Closed-form bounds for a benzenoid C₂₈H₁₆ hydrocarbon of seven rings in the Hubbard model

The molecule is C₂₈H₁₆, with the SMILES c1ccc2c(c1)cc1c3cc4ccccc4c4cccc(c5cccc2c51)c43. Its 28 carbons, numbered in that order, have one π orbital each, and the 34 bonds are 1–2–3–4–5–6, 7–8–…–27, 1–6, 4–26, 5–7, 8–27, 9–28, 11–16, 17–28, 21–28 and 22–27. The Hamiltonian is H = −t Σ hᵢⱼ + U Σ nᵢ↑nᵢ↓, where hᵢⱼ = Σσ (c†ᵢσ cⱼσ + h.c.) hops along a bond. Here t = 1 and U = 3, so energies are in units of t.

We bracket E₀, the lowest energy of this finite lattice model with 28 π electrons, from the bond graph and its spectrum. Working figures are rounded, while bounds come from interval arithmetic.

Bounds are rounded outwards (lower ones down, upper ones up), and working figures to the nearest. Gaps and percentages come from the printed bounds, and a percentage after “at least” is rounded down.

The graph is bipartite, with the 14 atoms 1, 3, 5, 8, 10, 12, 14, 16, 18, 20, 22, 24, 26 and 28 on one sublattice and 14 on the other, so by Lieb's theorem the ground state has spin 0. Its adjacency matrix A has no zero eigenvalues, and the eigenvalues are ±x, where y = x² solves y¹⁴ − 34y¹³ + 509y¹² − … + 625 = 0. So x = 2.6369, 2.3708, 2.1119, 1.8707, 1.8066, 1.4687, 1.3905, 1.2377, 1.1825, 1 (twice), 0.7356, 0.7172 and 0.3553. Dropping the repulsion gives E₀ ≥ −2Σx ≥ −39.769.

At half filling the repulsion equals 1.5Σ(nᵢ − 1)². Give each atom all of its repulsion and half of each hop. Its d neighbours act as one orbital with hopping √d/2, so that star's lowest energy is 0.75 − √(0.5625 + d). With 16 of degree 2 and 12 of degree 3, E₀ ≥ −16×0.8508 − 12×1.1375 = −27.2628.

Langer and Mattis's bound splits H − 21 by spin, into two copies of Tσ + 0.75Σsᵢ(nᵢσ − ½), where Tσ is one spin's hopping and sᵢ = 2nᵢ,−σ − 1 = ±1 is conserved. With s the diagonal matrix of those signs, each is at least −½tr√(A² + 0.5625 − 0.75(As + sA)). Changing sign on one sublattice reverses only the last term, so by concavity it can be dropped:
E₀ ≥ 21 − tr√(A² + 0.5625) ≈ 21 − 2(2.7415 + 2.4866 + 2.2411 + 2.0154 + 1.9561 + 1.6491 + 1.5799 + 1.4472 + 1.4003 + 2×1.2500 + 1.0505 + 1.0377 + 0.8299) = −24.8706, and the certified bound is E₀ ≥ −24.871.

Counting closed walks avoids the eigenvalues. From tr A² = 68, Jensen's inequality gives E₀ ≥ 21 − 28√(17/7 + 0.5625) ≥ −27.426. The graph has 34 bonds, 52 two-bond paths, 82 three-bond paths, 12 three-armed stars and seven 6-cycles, so tr A⁴ = 2×34 + 4×52 = 276 and tr A⁶ = 2×34 + 12×52 + 6×82 + 12×12 + 12×7 = 1412. The Gauss rule with these moments of y = x² has nodes at the roots of 97y² − 649y + 620, 1.1545 and 5.5362, with weights 19.8586 and 8.1414. It can only overestimate √(y + 0.5625), whose fourth derivative is negative, so E₀ ≥ −25.128, which recovers 90% of the 2.555 that Jensen lost.

For upper bounds, let the two spins fill the negative levels of −A with opposite staggered potentials ±Δ. At Δ = 0.8, with ω = √(x² + Δ²), each eigenvalue ±x contributes −x²/ω to the hopping energy and Δ/ω to the total staggered moment.

x | eigenvalues | ω | x²/ω | Δ/ω
2.6369 | 2 | 2.7556 | 2.5233 | 0.2903
2.3708 | 2 | 2.5021 | 2.2464 | 0.3197
2.1119 | 2 | 2.2583 | 1.9750 | 0.3542
1.8707 | 2 | 2.0346 | 1.7200 | 0.3932
1.8066 | 2 | 1.9758 | 1.6519 | 0.4049
1.4687 | 2 | 1.6724 | 1.2898 | 0.4784
1.3905 | 2 | 1.6042 | 1.2053 | 0.4987
1.2377 | 2 | 1.4737 | 1.0395 | 0.5429
1.1825 | 2 | 1.4277 | 0.9794 | 0.5603
1.0000 | 4 | 1.2806 | 0.7809 | 0.6247
0.7356 | 2 | 1.0868 | 0.4979 | 0.7361
0.7172 | 2 | 1.0744 | 0.4788 | 0.7446
0.3553 | 2 | 0.8754 | 0.1442 | 0.9139

The hopping energy is −34.6266, and the moment per atom is m = 0.53476. Each atom's double occupancy is (1 − mᵢ²)/4, and uneven moments only lower the total, so this spin-density wave's repulsion is at most 21(1 − m²) ≈ 14.9947, and E₀ ≤ −19.631. A self-consistent unrestricted determinant reaches −19.678, with |n↑ − n↓| = 0.62 (7, 10), 0.59 (6, 12, 18, 20, 23, 25), 0.58 (3, 15), 0.57 (1, 2, 13, 14), 0.56 (19, 24), 0.48 (4, 8, 9, 16, 21, 22), 0.47 (17, 26) and 0.46 (5, 11, 27, 28) on the atoms in brackets.

The free determinant Φ can also be mixed with Σ(nᵢ↑ − ½)(nᵢ↓ − ½)Φ. Φ's bond orders pᵢⱼ = (sign A)ᵢⱼ are 0.621 (1–2), 0.709 (1–6), 0.698 (2–3), 0.594 (3–4), 0.533 (4–5), 0.456 (4–26), 0.567 (5–6), 0.529 (5–7), 0.688 (7–8), 0.413 (8–9), 0.486 (8–27), 0.589 (17–18), 0.551 (17–28), 0.686 (18–19), 0.647 (19–20), 0.632 (20–21), 0.410 (21–22) and 0.544 (21–28) up to symmetry. Before rounding, they have Σp⁴ = 4.578 over all pairs and Σp³ = 7.223 over bonds. By Wick's theorem the new state has norm² v = (28 + 2×4.578)/16 = 2.322, and lies (39.769 + 2×7.223)/(4v) = 5.837 above Φ. This two-state mixture has about −18.769 + 2.9185 − √(2.9185² + 9v), and gives E₀ ≤ −21.274.

A product of singlets puts the six-electron ground state on the hexagons {1, 2, 3, 4, 5, 6}, {11, 12, 13, 14, 15, 16}, {17, 18, 19, 20, 21, 28} and {22, 23, 24, 25, 26, 27} (at most −4.4333 each) and the two-electron one on 7–8 and 9–10 (1.5 − √6.25 = −1.0000 each). The other eight bonds average to zero, so E₀ ≤ −19.733.

With the two-state mixture, −24.871 ≤ E₀ ≤ −21.274, a gap of 17% of that state's binding energy from separate atoms. A matrix-product state of bond dimension 200 reaches −22.705, so at least 39% of that gap is on the upper side. Redoing the closed-form constructions at other U, with Δ retuned (to 0, the free determinant, for U ≤ 2), gives:

U | E₀ ≥ | ≤ spin-density wave | ≤ two-state mixture | ≤ product of singlets | gap to the best of these
0.5 | −36.470 | −36.268 | −36.366 | −32.631 | 0.29%
1 | −33.554 | −32.768 | −33.142 | −29.527 | 1.2%
2 | −28.699 | −25.768 | −27.070 | −24.109 | 6.0%
4 | −21.815 | −15.565 | −15.608 | −16.331 | 34%
8 | −14.211 | −8.294 | 6.614 | −9.136 | 56%
16 | −8.032 | −4.223 | 50.593 | −4.733 | 70%